Enclosing the natural occupation numbers of triplet HNS

HNS lies in the yz plane, with z pointing from N to S and H on the +y side. It has N–H = 1.02 Å, N–S = 1.57 Å and ∠HNS = 127°. Ĥ is the Coulomb Hamiltonian of 12 electrons (12 more are frozen) in 9 orbitals: 6a′² 7a′² 8a′² 9a′² 2a″² 10a′¹ 3a″¹ of Hartree–Fock (ROHF) in cc-pVDZ, and the 2 virtual combinations closest to the STO-3G space. Its rounded integrals define a finite-basis problem, not the continuum one. Energies are in mEh, with totals counted from E(ROHF) = −452.490 Eh. The spin-averaged Fock levels are 6a′ −1201 (59% on N), 7a′ −864 (48% on S), 8a′ −619 (49% on S), 9a′ −501 (67% on N), 2a″ −468 (75% on S), 10a′ −172 (78% on S), 3a″ −136 (75% on N), 11a′ 434 (47% on S) and 12a′ 618. Percentages are uncertified weights of orbitals on atoms and, below, of vectors in excitations i → a of the ROHF determinant (only the largest are listed).

ψ is the lowest of 1722 ³A″ states (in Cs), and n₁ ≥ … ≥ n₉ are the eigenvalues of its spin-summed one-electron density matrix. Given sharp floors L under its energy and β under the next level, bound them from the energies E and occupations of trial states φ: configuration interaction truncated by excitation rank. Bounds are rounded outwards. Widths are taken from the printed bounds; other table entries, intermediate steps and diagnostics use unrounded values.

As an exception, sums of occupations come from their rounded bounds. The margin (±) from Weyl's inequality is rounded up.

The second ³A″ level (57% 9a′ → 10a′), rounded down, is β = 64. A verified Cholesky factorization of Ĥ − β plus a rank-one term proves that only ψ lies below it (this step needs the whole matrix, and is not timed below). A converged Temple bound gives L ≈ −75.400. By Eckart, the angle between φ and ψ has sin²θ ≤ (E − L)/(β − L). Half of any orbital's occupation is a probability, sin²α, and no measurement separates two states by more than their angle, so α moves by at most θ. By min–max this holds for each n_k.

CISDTQ lies 0.041333 above L, so θ ≤ arcsin √(0.041333/139.400) ≈ 0.01723. Its n₈ = 0.0345 has α = 0.1317, so ψ's lies between 2 sin²(0.1317 − θ) and 2 sin²(0.1317 + θ), in [0.026, 0.045]. Its n₅ = 1.9603 has α = 1.4295, so ψ's lies between 2 sin²(1.4295 − θ) and 2 sin²(1.4295 + θ), in [1.950, 1.970]. Weyl's inequality with the trace distance gives only n₈ = 0.0345 ± 0.0345. The last column divides by the uncertified true n₈ = 0.0346.
φ | dimension | ms to find φ | E − L | θ ≤ | true θ (uncertified) | n₅ of φ | of ψ | n₈ of φ | of ψ | width/n₈
ROHF | 1 | <0.1 | 75.4 | 0.827 | 0.33 | 2 | [0.918, 2] | 0 | [0, 1.082] | 31
CIS | 32 | 0.5 | 72.0 | 0.802 | 0.33 | 1.9978 | [0.901, 2] | 0.0025 | [0, 1.104] | 32
CISD | 250 | 4 | 4.11 | 0.173 | 0.061 | 1.9662 | [1.821, 2] | 0.0304 | [0, 0.171] | 4.9
CISDT | 824 | 72 | 2.89 | 0.145 | 0.042 | 1.9653 | [1.850, 2] | 0.0317 | [0, 0.144] | 4.2
CISDTQ | 1449 | 460 | 0.0413 | 0.0173 | 0.0034 | 1.9603 | [1.950, 1.970] | 0.0345 | [0.026, 0.045] | 0.55
CISDTQ5 | 1698 | 1100 | 0.0197 | 0.0119 | 0.0022 | 1.9603 | [1.953, 1.967] | 0.0345 | [0.028, 0.042] | 0.40

With CISDTQ5's θ ≤ 0.0119:
occupation | φ's natural orbital | in φ | α | in ψ
n₁ | 46% 6a′ | 1.9980 | 1.5388 | [1.9961, 1.9992]
n₂ | 50% 6a′ | 1.9867 | 1.4890 | [1.9825, 1.9903]
n₃ | 82% 8a′ | 1.9704 | 1.4488 | [1.964, 1.976]
n₄ | 97% 2a″ | 1.9664 | 1.4408 | [1.959, 1.973]
n₅ | 93% 9a′ | 1.9603 | 1.4294 | [1.953, 1.967]
n₆ | 97% 3a″ | 1.0326 | 0.8017 | [1.008, 1.057]
n₇ | 97% 10a′ | 1.0294 | 0.8001 | [1.005, 1.054]
n₈ | 86% 11a′ | 0.0345 | 0.1318 | [0.028, 0.042]
n₉ | 86% 12a′ | 0.0218 | 0.1045 | [0.0171, 0.0270]

The weak occupations, from n₈ on, add up to [0.045, 0.069], while 12 less the others gives [0.00, 0.14]. Between 0.02 and 1.98, a common rule for choosing active orbitals, lie n₃ to n₈, and n₉ remains undecided. Lowering L by 0.1 would widen n₈ to [0.020, 0.052], by 1 to [0.004, 0.093] and by 10 to [0, 0.295].

Varying N–S, with new orbitals, CISDTQ5 gives:
N–S | E − L | β − L | θ ≤ | n₅ of φ | of ψ | n₈ of φ | of ψ
1.40 Å | 0.00747 | 197 | 0.00617 | 1.9756 (9a′) | [1.9727, 1.9782] | 0.0223 (11a′) | [0.0197, 0.0250]
1.57 Å | 0.0197 | 139 | 0.0119 | 1.9603 (9a′) | [1.953, 1.967] | 0.0345 (11a′) | [0.028, 0.042]
1.80 Å | 0.0349 | 92 | 0.0196 | 1.9347 (9a′) | [1.920, 1.948] | 0.0600 (11a′) | [0.047, 0.075]
2.10 Å | 0.0219 | 63 | 0.0188 | 1.8709 (9a′) | [1.851, 1.889] | 0.1271 (11a′) | [0.109, 0.146]
2.50 Å | 0.00192 | 46 | 0.00644 | 1.6421 (9a′) | [1.632, 1.652] | 0.3589 (11a′) | [0.349, 0.369]

So n₈ rises at each step from 1.40 Å to 2.50 Å.